A ladder of bounds on the lowest ¹Σ⁺, ³Σ⁺ and ³Π levels of two electrons on charges 5/2 and 5/4 at R = 0.6 bohr

Two electrons move in the continuum around fixed point charges: X(1) and X(2) are a distance R apart, where R = 0.6. In atomic units Ĥ = h₁ + h₂ + 1/r₁₂, with h = −∇²/2 − (5/2)/r_X(1) − (5/4)/r_X(2). Energies omit the Coulomb energy among the centres, (25/8)/0.6 ≈ 5.208. The point group is C∞v, of whose rotations about the z axis only multiples of 45° are used to sort the states. In each of the sectors ¹Σ⁺ (totally symmetric), ³Σ⁺ and ³Π (transforming like x), the levels are E₀ ≤ E₁ ≤ …, with each multiplet counted once. Enclose E₀.

Bounds are rounded outwards (lower ones and ρ down, upper ones up). Percentage gaps come from the printed numbers.

The simplest bound unites the centres. With the hydrogen-like g_A = −∇²/2 − 3.75/r_A, h = (2/3)g_X(1) + (1/3)g_X(2), so dropping the repulsion and filling each g's shells gives at least −14.0625 for singlets (1s²) and −8.7890625 for triplets (1s 2s). The states of h below −0.37 are counted by the eigenvalues above 1 of its Birman–Schwinger kernel. Expanding that in 1300 Sturmians, with a bound on the rest, shows that eigenvalue number 31 is at most 0.894, so there are only 30: 10×σ + 6×π + 3×δ + φ. Gaussian orbitals |i⟩ approximate those, and 5×σ + 3×π + δ more allow for correlation. Bounds on their residuals prove h ≥ Σ eᵢ|i⟩⟨i| − 0.37(1 − P), where P projects on all 43. These are the main ones used below, with their radius about the centre of charge, their mean inverse distance from each kind of centre (which shows where they sit) and their e:

orbital | √⟨r²⟩ | ⟨1/r_X(1)⟩ | ⟨1/r_X(2)⟩ | e
1σ | 0.615 | 2.63 | 1.82 | −5.159
2σ | 1.30 | 1.10 | 1.25 | −1.988
1π | 1.55 | 0.86 | 0.82 | −1.660
3σ | 2.02 | 0.77 | 0.65 | −1.493
4σ | 3.3 | 0.46 | 0.49 | −0.841
5σ | 2.9 | 0.43 | 0.43 | −0.794
2π | 3.0 | 0.42 | 0.42 | −0.787
3π | 3.7 | 0.39 | 0.38 | −0.753
4π | 6.0 | 0.24 | 0.24 | −0.442

¹Σ⁺ has 15·16/2 (σ⊗σ) + 9·10/2 (π⊗π) + 4·5/2 (δ⊗δ) + 1·2/2 (φ⊗φ) = 176 configurations. ³Σ⁺ has 15·14/2 (σ⊗σ) + 9·8/2 (π⊗π) + 4·3/2 (δ⊗δ) = 147 configurations. ³Π has 15·9 (σ⊗π) + 9·4 (π⊗δ) + 4·1 (δ⊗φ) = 175 configurations. Without repulsion a configuration has its bare energy, the sum of its e. A state with an electron outside P is only known to lie above −5.159 − 0.37 = −5.529, a ceiling on every bound from these orbitals. Bazley's projection restores part of the repulsion: by Cauchy–Schwarz, 1/r₁₂ is at least the operator that is (Q r₁₂ Q)⁻¹ on a set Q of configurations and 0 elsewhere, so that replacement lowers every level.

Alone in Q, a configuration is lifted by 1/⟨r₁₂⟩, which is less than its true ⟨1/r₁₂⟩, while the others stay at their bare energies. The lowest few are:

sector | configuration | bare | ⟨r₁₂⟩ | bare + 1/⟨r₁₂⟩ | ⟨1/r₁₂⟩
¹Σ⁺ | (1σ)² | −5.159 − 5.159 = −10.318 | 0.7789 | −9.03 | 1.72
¹Σ⁺ | 1σ 2σ | −5.159 − 1.988 = −7.147 | 1.219 | −6.33 | 1.14
¹Σ⁺ | 1σ 3σ | −5.159 − 1.493 = −6.652 | 1.933 | −6.13 | 0.725
¹Σ⁺ | 1σ 4σ | −5.159 − 0.841 = −6.000 | 3.156 | −5.68 | 0.455
³Σ⁺ | 1σ 2σ | −5.159 − 1.988 = −7.147 | 1.419 | −6.44 | 0.840
³Σ⁺ | 1σ 3σ | −5.159 − 1.493 = −6.652 | 1.968 | −6.14 | 0.595
³Σ⁺ | 1σ 4σ | −5.159 − 0.841 = −6.000 | 3.178 | −5.69 | 0.398
³Σ⁺ | 1σ 5σ | −5.159 − 0.794 = −5.953 | 2.805 | −5.60 | 0.423
³Π | 1σ 1π | −5.159 − 1.660 = −6.819 | 1.594 | −6.19 | 0.750
³Π | 1σ 2π | −5.159 − 0.787 = −5.946 | 2.836 | −5.59 | 0.417
³Π | 1σ 3π | −5.159 − 0.753 = −5.912 | 3.525 | −5.63 | 0.364
³Π | 1σ 4π | −5.159 − 0.442 = −5.601 | 5.604 | −5.42 | 0.234

With Q made of all configurations of the lowest orbitals (30 s in all), each sector's first two levels are bounded as follows:

orbitals | size of Q in ¹Σ⁺ | E₀ ≥ | E₁ ≥ | size of Q in ³Σ⁺ | E₀ ≥ | E₁ ≥ | size of Q in ³Π | E₀ ≥ | E₁ ≥
1 | 1 | −9.035 | −7.147 | 0 | −7.147 | −6.652 | 0 | −6.819 | −5.946
2 | 3 | −9.021 | −6.652 | 1 | −6.652 | −6.443 | 0 | −6.819 | −5.946
4 | 4 | −9.015 | −6.652 | 1 | −6.652 | −6.443 | 2 | −6.192 | −5.946
5 | 7 | −8.986 | −6.321 | 3 | −6.435 | −6.142 | 3 | −6.186 | −5.946
7 | 16 | −8.982 | −6.300 | 10 | −6.421 | −6.141 | 5 | −6.186 | −5.946
13 | 22 | −8.980 | −6.298 | 13 | −6.420 | −6.139 | 18 | −6.172 | −5.607
17 | 52 | −8.971 | −6.291 | 39 | −6.415 | −6.129 | 30 | −6.171 | −5.606
30 | 83 | −8.967 | −6.291 | 63 | −6.414 | −6.126 | 81 | −6.167 | −5.604
36 | 117 | −8.928 | −6.267 | 93 | −6.396 | −6.112 | 116 | −6.151 | −5.594
43 | 176 | −8.796 | −6.213 | 147 | −6.368 | −6.100 | 175 | −6.133 | −5.589

For a normalized ψ of K symmetrized correlated Gaussians, λ = ⟨Ĥ⟩ is an upper bound and r = (Ĥ − λ)ψ is the residual. If λ < ρ ≤ E₁, then (Ĥ − E₀)(Ĥ − ρ) ≥ 0, which gives Temple's E₀ ≥ λ − ‖r‖²/(ρ − λ). Even with half its kinetic energy, h is certified to stay above −8.6. So with T the electrons' kinetic energy and any s > 0, Ĥ + c ≥ (T + s)/2 for c = 17.2 + s/2. Dividing the product by Ĥ + c discounts the residual's short wavelengths, and gives the weighted bound E₀ ≥ λ − μ(ρ + c)/(ρ − λ) for a certified μ ≥ 2⟨r|(T + s)⁻¹|r⟩. Both norms are rounded up far enough to cover the rounding of λ.

¹Σ⁺ has ρ = −6.213, s = 5 and c = 19.7:

K | λ | ‖r‖² | μ | Temple's bound | weighted bound | seconds
4 | −8.662 | 14.4 | 0.121 | −14.55 | −9.329 | 0.2
8 | −8.701 | 10.2 | 0.0413 | −12.81 | −8.925 | 0.4
16 | −8.7185 | 4.54 | 0.00701 | −10.54 | −8.7563 | 0.9
32 | −8.72111 | 1.93 | 0.000920 | −9.491 | −8.72606 | 2.0
64 | −8.721449 | 0.735 | 7.17×10⁻⁵ | −9.015 | −8.721835 | 5.2
128 | −8.7214739 | 0.257 | 4.89×10⁻⁶ | −8.824 | −8.7215002 | 13
256 | −8.72147549 | 0.169 | 6.31×10⁻⁷ | −8.7889 | −8.72147889 | 42

In the last row ρ − λ = 2.50847549, so the weighted bound subtracts 6.31×10⁻⁷·13.487/2.50847549 ≤ 0.00000340.

³Σ⁺ has ρ = −6.1, s = 5 and c = 19.7:

K | λ | ‖r‖² | μ | Temple's bound | weighted bound | seconds
4 | −6.091 | 9.64 | 0.0709 | no bound | no bound | 0.2
8 | −6.289 | 9.00 | 0.123 | −54.0 | −15.140 | 0.4
16 | −6.346 | 6.20 | 0.0282 | −31.6 | −7.906 | 0.9
32 | −6.357 | 2.57 | 0.00397 | −16.4 | −6.568 | 1.9
64 | −6.3590 | 1.15 | 0.000423 | −10.80 | −6.3813 | 4.5
128 | −6.35917 | 0.470 | 4.29×10⁻⁵ | −8.18 | −6.36143 | 11
256 | −6.359189 | 0.207 | 7.98×10⁻⁶ | −7.158 | −6.359608 | 37

In the last row ρ − λ = 0.259189, so the weighted bound subtracts 7.98×10⁻⁶·13.6/0.259189 ≤ 0.000419.

³Π has ρ = −5.589, s = 5 and c = 19.7 (its Gaussians also reach ³Φ, which Bazley's bound puts above −5.529):

K | λ | ‖r‖² | μ | Temple's bound | weighted bound | seconds
4 | −6.033 | 8.63 | 0.0895 | −25.5 | −8.878 | 0.3
8 | −6.110 | 5.70 | 0.0280 | −17.1 | −6.869 | 0.5
16 | −6.1240 | 3.49 | 0.00550 | −12.65 | −6.2691 | 1.1
32 | −6.1263 | 1.23 | 0.000580 | −8.42 | −6.1416 | 2.5
64 | −6.12657 | 0.518 | 9.63×10⁻⁵ | −7.091 | −6.12910 | 6.4
128 | −6.126607 | 0.281 | 2.17×10⁻⁵ | −6.650 | −6.127177 | 17
256 | −6.126613 | 0.192 | 6.68×10⁻⁶ | −6.484 | −6.126789 | 55

In the last row ρ − λ = 0.537613, so the weighted bound subtracts 6.68×10⁻⁶·14.111/0.537613 ≤ 0.000176.

Here are the lower bounds together. In brackets is each one's gap to the best upper bound, relative to the ionization energy (the ion's ground energy, from a separate trial function, less this level's upper bound: −5.158 + 8.721 = 3.563 for ¹Σ⁺, −5.158 + 6.359 = 1.201 for ³Σ⁺, −5.158 + 6.126 = 0.968 for ³Π).

method | ¹Σ⁺ | ³Σ⁺ | ³Π
united centres | −14.063 (150%) | −8.79 (202%) | −8.79 (275%)
bare | −10.318 (45%) | −7.147 (66%) | −6.819 (72%)
Bazley, one configuration | −9.035 (8.8%) | −6.652 (24%) | −6.192 (6.8%)
Bazley, 43 orbitals | −8.796 (2.1%) | −6.368 (0.73%) | −6.133 (0.66%)
Temple | −8.7889 (1.9%) | −7.158 (67%) | −6.484 (37%)
weighted | −8.72147889 (0.000095%) | −6.359608 (0.035%) | −6.126789 (0.018%)
E₀ ∈ | [−8.72147889, −8.72147549] | [−6.359608, −6.359189] | [−6.126789, −6.126613]

³Σ⁺ − ¹Σ⁺ is in [2.36186749, 2.36228989], and the first row whose bound on ³Σ⁺ proves that order is "bare". ³Π − ¹Σ⁺ is in [2.59468649, 2.59486589], and the first row whose bound on ³Π proves that order is "bare". Adding at least 5.208 for the centres puts ¹Σ⁺ above −3.514, at least 1.271 above separated centres with two 1s electrons on a charge 5/2 (at most −(5/2 − 5/16)² ≤ −4.785, by a screened 1s² trial function). Adding at least 5.208 for the centres puts ³Σ⁺ above −1.152, at least 2.754 above separated centres with one 1s electron on a charge 5/2 and one 1s electron on a charge 5/4 (−25/8 − 25/32 = −3.90625). The lowest triplet is ³Σ⁺, as the same methods give ³Π ≥ −6.126789, ³Δ ≥ −5.580 and at least −5.529 in every other sector. The last trial functions have these means, which are not bounds (Σ runs over the electrons, and equivalent centres are averaged):

state | kinetic energy | r₁₂ | 1/r₁₂ | Σ1/r_X(1) | Σ1/r_X(2)
¹Σ⁺ | 6.216 | 0.893 | 1.475 | 4.807 | 3.517
³Σ⁺ | 5.262 | 1.65 | 0.727 | 3.521 | 2.836
³Π | 4.604 | 1.92 | 0.629 | 3.298 | 2.492